The Lipkin–Meshkov–Glick model with 50 fermions: bounds from sums of squares

50 fermions occupy two 50-fold levels a distance 60 apart, in the multiplet of largest quasi-spin. They have the pair-scattering term −(S₊² + S₋²)/2 and a one-body mixing −2.5 S_x. On the 51 states of S = 25, with [S_x, S_y] = iS_z,
H = −S_x² + S_y² − 2.5 S_x + 60 S_z.
Bound the lowest eigenvalue E.

Bounds are rounded outwards (lower ones down, upper ones up). Gaps come from the printed numbers, unless stated otherwise.

A coherent state along the unit vector n has ⟨S_x²⟩ = 612.5 n_x² + 12.5, so ⟨H⟩ = −612.5 n_x² + 612.5 n_y² − 62.5 n_x + 1500 n_z. At n = (0.2, 0, −√0.96), E ≤ −1506.6. At the unrounded minimum the curvatures of ⟨H⟩/S are 14.31 and 110.3, so harmonic fluctuations would lower its −1506.70 by (√110.3 − √14.31)²/4, to −1517.99 (uncertified). With m the projection on the unrounded best n, the states m = 24 and 23 lie 62.3 and 124 above m = 25, and |⟨25|H|23⟩| ≈ 34.3. Mixing m ≥ 23 gives E ≤ −1515.51, m ≥ 21 gives E ≤ −1517.41, m ≥ 17 gives E ≤ −1518.00 and m ≥ 9 gives E ≤ −1518.04.

Berezin–Lieb. H is an integral over coherent-state projectors, which resolve the identity, of a function found by S_x → 26 n_x and S_x² → 26·26.5 n_x² − 13. So E is at least that function's minimum on the sphere. The function is −689 n_x² + 689 n_y² − 65 n_x + 1560 n_z. Adding 813.02 (n² − 1) and completing squares, E ≥ −813.02 − 32.5²/124.02 − 780²/813.02 ≥ −1569.9.

Real squares. Adding 1.2 times the Casimir S_x² + S_y² + S_z² = 650 gives H + 780 = 0.2 S_x² + 2.2 S_y² + 1.2 S_z² − 2.5 S_x + 60 S_z. Completing each square, E ≥ −780 − 1.25²/0.2 − 30²/1.2 ≥ −1537.9. Equality would need the sharp values S_x = 6.25, S_y = 0 and S_z = −25, against ΔS_x ΔS_y ≥ |⟨S_z⟩|/2 = 12.5.

Complex squares are positive too, and bring in the commutators:
A = 0.222 S_x − 0.65 iS_y − 0.94, A†A = 0.049284 S_x² + 0.4225 S_y² − 0.41736 S_x + 0.1443 S_z + 0.8836,
B = 1.222 S_z − 0.62 iS_y + 29.675, B†B = 0.3844 S_y² + 1.493284 S_z² − 0.75764 S_x + 72.5257 S_z + 880.605625.
With 1.222 times the Casimir,
H + 794.3 = 0.222 S_x² + 2.222 S_y² + 1.222 S_z² − 2.5 S_x + 60 S_z = A†A/0.222 + B†B/1.222 + r S_y² − 0.94²/0.222 − 29.675²/1.222,
where r = 2.222 − 0.65²/0.222 − 0.62²/1.222 ≈ 0.0043 > 0. So E ≥ −794.3 − 0.94²/0.222 − 29.675²/1.222 ≥ −1518.91.

Diagonalization gives E ≤ −1518.0414, which is about 11.3 below the best coherent state's −1506.70. Gaps are shares of that 11.3. The ground state's unrounded moments give ⟨A†A/0.222⟩ ≈ 0.16, ⟨B†B/1.222⟩ ≈ 0.68 and ⟨r S_y²⟩ ≈ 0.020. The best sums of squares of polynomials of degree d in the spin give these bounds, beside the (uncertified) moments of their dual solutions. Each row has its own certificate, which isn't printed, so d = 1 can beat the rounded squares above.
d | operators | E ≥ | gap | ⟨S_x²⟩ | ⟨S_y²⟩ | ⟨S_z²⟩ | ⟨S_x⟩ | ⟨S_z⟩ | time
1 | 4 | −1518.8879 | 7.5% | 53.71 | 4.14 | 592.15 | 4.25 | −24.31 | 20 ms
2 | 9 | −1518.0416 | 0.0018% | 51.73 | 4.62 | 593.65 | 4.41 | −24.33 | 60 ms
exact | – | −1518.0415 | – | 51.73 | 4.62 | 593.65 | 4.41 | −24.33 | –

For other spins, with the linear terms multiplied by S/25, the energy, that scale and each method's gap are below. The row S = 25 uses the figures above, and the others unrounded ones.
S | E ≤ | scale | Berezin–Lieb | real squares | d = 1 | d = 2
6 | −89.1 | 2.41 | 558% | 202% | 31% | ≤0.01%
25/2 | −382.0 | 5.46 | 485% | 182% | 15% | ≤0.01%
25 | −1518.0 | 11.3 | 459% | 176% | 7.5% | 0.0018%
50 | −6050.9 | 23.1 | 445% | 170% | 3.6% | ≤0.01%
100 | −24160.1 | 46.5 | 441% | 169% | 1.8% | ≤0.01%